When does the well (1 + r)e^(−r) first bind in the s wave? Pointwise and averaged bounds

Take H = −∇² − g v(r) (ħ = 1, mass ½) in the continuum in three dimensions, with v(r) = (1 + r)e^(−r). Bound states with ℓ = 0 appear at g = g₁, g₂, …. Write the radial function at zero energy as f/r, and bound g₁ by iterating from f₀ = 1 − e^(−2r). Compare the start 1 − e^(−3r), and the case of v multiplied by e^(−r).

Bounds are rounded outwards (lower ones down, upper ones up), and Temple's parameter ρ is rounded down. Errors and gaps come from the printed numbers.

Let h = Gf be the bounded solution of −h″ = v f with h(0) = 0. G has a positive kernel and eigenvalues 1/gⱼ, so g₁ lies between the extremes of f/Gf for any positive f (Collatz–Wielandt). Put fₙ₊₁ = Gfₙ.

v f₀ = (1 + r)e^(−r) − (1 + r)e^(−3r)
f₁ = 76/27 − (3 + r)e^(−r) + (5/27 + r/9)e^(−3r)
f₀/f₁ has its minimum 1/(76/27) = 27/76 ≈ 0.35526 at r = ∞, and has its maximum, from the slopes, 2/(14/9) = 9/7 ≈ 1.2857 at r = 0.
v f₁ = (76/27 + 76r/27)e^(−r) − (3 + 4r + r²)e^(−2r) + (5/27 + 8r/27 + r²/9)e^(−4r)
f₂ = 7307/1152 − (76/9 + 76r/27)e^(−r) + (17/8 + 3r/2 + r²/4)e^(−2r) − (3/128 + 11r/432 + r²/144)e^(−4r)
f₁/f₂ has its minimum (76/27)/(7307/1152) = 9728/21921 ≈ 0.44378 at r = ∞, and has its maximum, from the slopes, (14/9)/(283/96) = 448/849 ≈ 0.52768 at r = 0.
v f₂ = (7307/1152 + 7307r/1152)e^(−r) − (76/9 + 304r/27 + 76r²/27)e^(−2r) + (17/8 + 29r/8 + 7r²/4 + r³/4)e^(−3r) − (3/128 + 169r/3456 + 7r²/216 + r³/144)e^(−5r)
f₃ = 13875331/1012500 − (7307/384 + 7307r/1152)e^(−r) + (323/54 + 38r/9 + 19r²/27)e^(−2r) − (427/648 + 155r/216 + r²/4 + r³/36)e^(−3r) + (22511/10800000 + 2299r/720000 + 11r²/6750 + r³/3600)e^(−5r)
f₂/f₃ has its minimum (7307/1152)/(13875331/1012500) ≈ 0.46285 at r = ∞, and has its maximum, from the slopes, (283/96)/(3346409/540000) = 1591875/3346409 ≈ 0.47570 at r = 0. Then f₄ is found in the same way, but not written out.

G is symmetric, so aᵢ₊ⱼ = ∫₀^∞ v fᵢ fⱼ dr depends only on i + j, and each aₖ/aₖ₊₁ is a Rayleigh quotient above g₁.
a₀ = 1 + 1 − 2/3 − 2/9 + 1/5 + 1/25 = 304/225 ≈ 1.351111
a₁ = 10451/3888 ≈ 2.688014, a₀/a₁ = 131328/261275 ≈ 0.5026428
a₂ ≈ 5.6849253, a₁/a₂ ≈ 0.4728320
a₃ ≈ 12.140526, a₂/a₃ ≈ 0.4682602
a₄ ≈ 25.968838, a₃/a₄ ≈ 0.4675036

Temple's inequality needs a number ρ ≤ g₂. Here Tr G = ∫ r v dr = 3, so g₁ ≤ a₁/a₂ ≤ 0.4729 gives g₂ ≥ 1/(3 − 1/0.4729) ≥ 1.12. With ρ = 1.12, g₁ ≥ (ρaₖ₊₁ − aₖ)/(ρaₖ₊₂ − aₖ₊₁) if the numerator is positive, and k = 0 gives about 1.65947/3.67910. The row for fₙ gives the extremes of fₙ₋₁/fₙ, and then Temple's lower and Rayleigh's upper bound from the unrounded moments up to a₂ₙ, each pair with its relative gap.

iterate | least ratio | greatest | gap/g₁ | Temple | Rayleigh | gap/g₁
f₁ | 0.355 | 1.286 | 199% | 0.451 | 0.4729 | 4.7%
f₂ | 0.443 | 0.528 | 18% | 0.46696 | 0.46751 | 0.12%
f₃ | 0.4628 | 0.4757 | 2.8% | 0.467336 | 0.4673526 | 0.0036%
f₄ | 0.46653 | 0.4687 | 0.46% | 0.46734753 | 0.46734802 | 0.00010%

A validated node count gives 0.467347875 < g₁ < 0.467347876, and g₂ ≈ 2.693. Measured from the middle of that interval, the last step divided the least ratio's error by 5.6 and Rayleigh's by 33. Knowing g₂ ≥ 2.69 would raise Temple's bound at f₂ to 0.4673444, and cut its error from 0.083% to 0.00074%.

Starting instead from f₀ = 1 − e^(−3r):
v f₀ = (1 + r)e^(−r) − (1 + r)e^(−4r)
f₁ = 93/32 − (3 + r)e^(−r) + (3/32 + r/16)e^(−4r)
f₀/f₁ has its minimum 1/(93/32) = 32/93 ≈ 0.34409 at r = ∞, and has its maximum, from the slopes, 3/(27/16) = 16/9 ≈ 1.7778 at r = 0.
v f₁ = (93/32 + 93r/32)e^(−r) − (3 + 4r + r²)e^(−2r) + (3/32 + 5r/32 + r²/16)e^(−5r)
f₂ = 33003/5000 − (279/32 + 93r/32)e^(−r) + (17/8 + 3r/2 + r²/4)e^(−2r) − (137/20000 + 33r/4000 + r²/400)e^(−5r)
f₁/f₂ has its minimum (93/32)/(33003/5000) = 19375/44004 ≈ 0.44030 at r = ∞, and has its maximum, from the slopes, (27/16)/(6177/2000) = 1125/2059 ≈ 0.54638 at r = 0.
a₀ = 1 + 1 − 1/2 − 1/8 + 1/7 + 1/49 = 603/392 ≈ 1.538265
a₁ = 1506249/512000 ≈ 2.941893, a₀/a₁ = 4288000/8200689 ≈ 0.5228829
a₂ ≈ 6.187919, a₁/a₂ ≈ 0.4754252
So a₁/a₂ gives g₁ ≤ 0.4755, an error of 1.7% instead of 1.2%, and f₁/f₂ lies between 0.440 and 0.547, a gap of 23% instead of 18%.

For v multiplied by e^(−r), from f₀ = 1 − e^(−2r):
v f₀ = (1 + r)e^(−2r) − (1 + r)e^(−4r)
f₁ = 13/32 − (1/2 + r/4)e^(−2r) + (3/32 + r/16)e^(−4r)
f₀/f₁ has its minimum 1/(13/32) = 32/13 ≈ 2.4615 at r = ∞, and has its maximum, from the slopes, 2/(7/16) = 32/7 ≈ 4.5714 at r = 0.
v f₁ = (13/32 + 13r/32)e^(−2r) − (1/2 + 3r/4 + r²/4)e^(−4r) + (3/32 + 5r/32 + r²/16)e^(−6r)
f₂ = 677/4608 − (13/64 + 13r/128)e^(−2r) + (31/512 + r/16 + r²/64)e^(−4r) − (5/1152 + 19r/3456 + r²/576)e^(−6r)
f₁/f₂ has its minimum (13/32)/(677/4608) = 1872/677 ≈ 2.7651 at r = ∞, and has its maximum, from the slopes, (7/16)/(503/3456) = 1512/503 ≈ 3.0060 at r = 0.
a₀ = 1/2 + 1/4 − 1/2 − 1/8 + 1/6 + 1/36 = 23/72 ≈ 0.3194444
a₁ = 12239/110592 ≈ 0.1106680, a₀/a₁ = 35328/12239 ≈ 2.886510
a₂ ≈ 0.038843521, a₁/a₂ ≈ 2.849073
a₃ ≈ 0.013664430, a₂/a₃ ≈ 2.842674
a₄ ≈ 0.0048088075, a₃/a₄ ≈ 2.841542
Tr G = 1/2 = 0.5 and g₁ ≤ a₁/a₂ ≤ 2.85 allow ρ = 6.7. Temple's quotient at f₂ is about 0.0527082/0.0185546, so the moments give 2.84070 ≤ g₁ ≤ 2.84155, while f₁/f₂ lies between 2.765 and 3.01. These gaps are 0.030% and 8.6% of the node count's g₁ ≈ 2.841.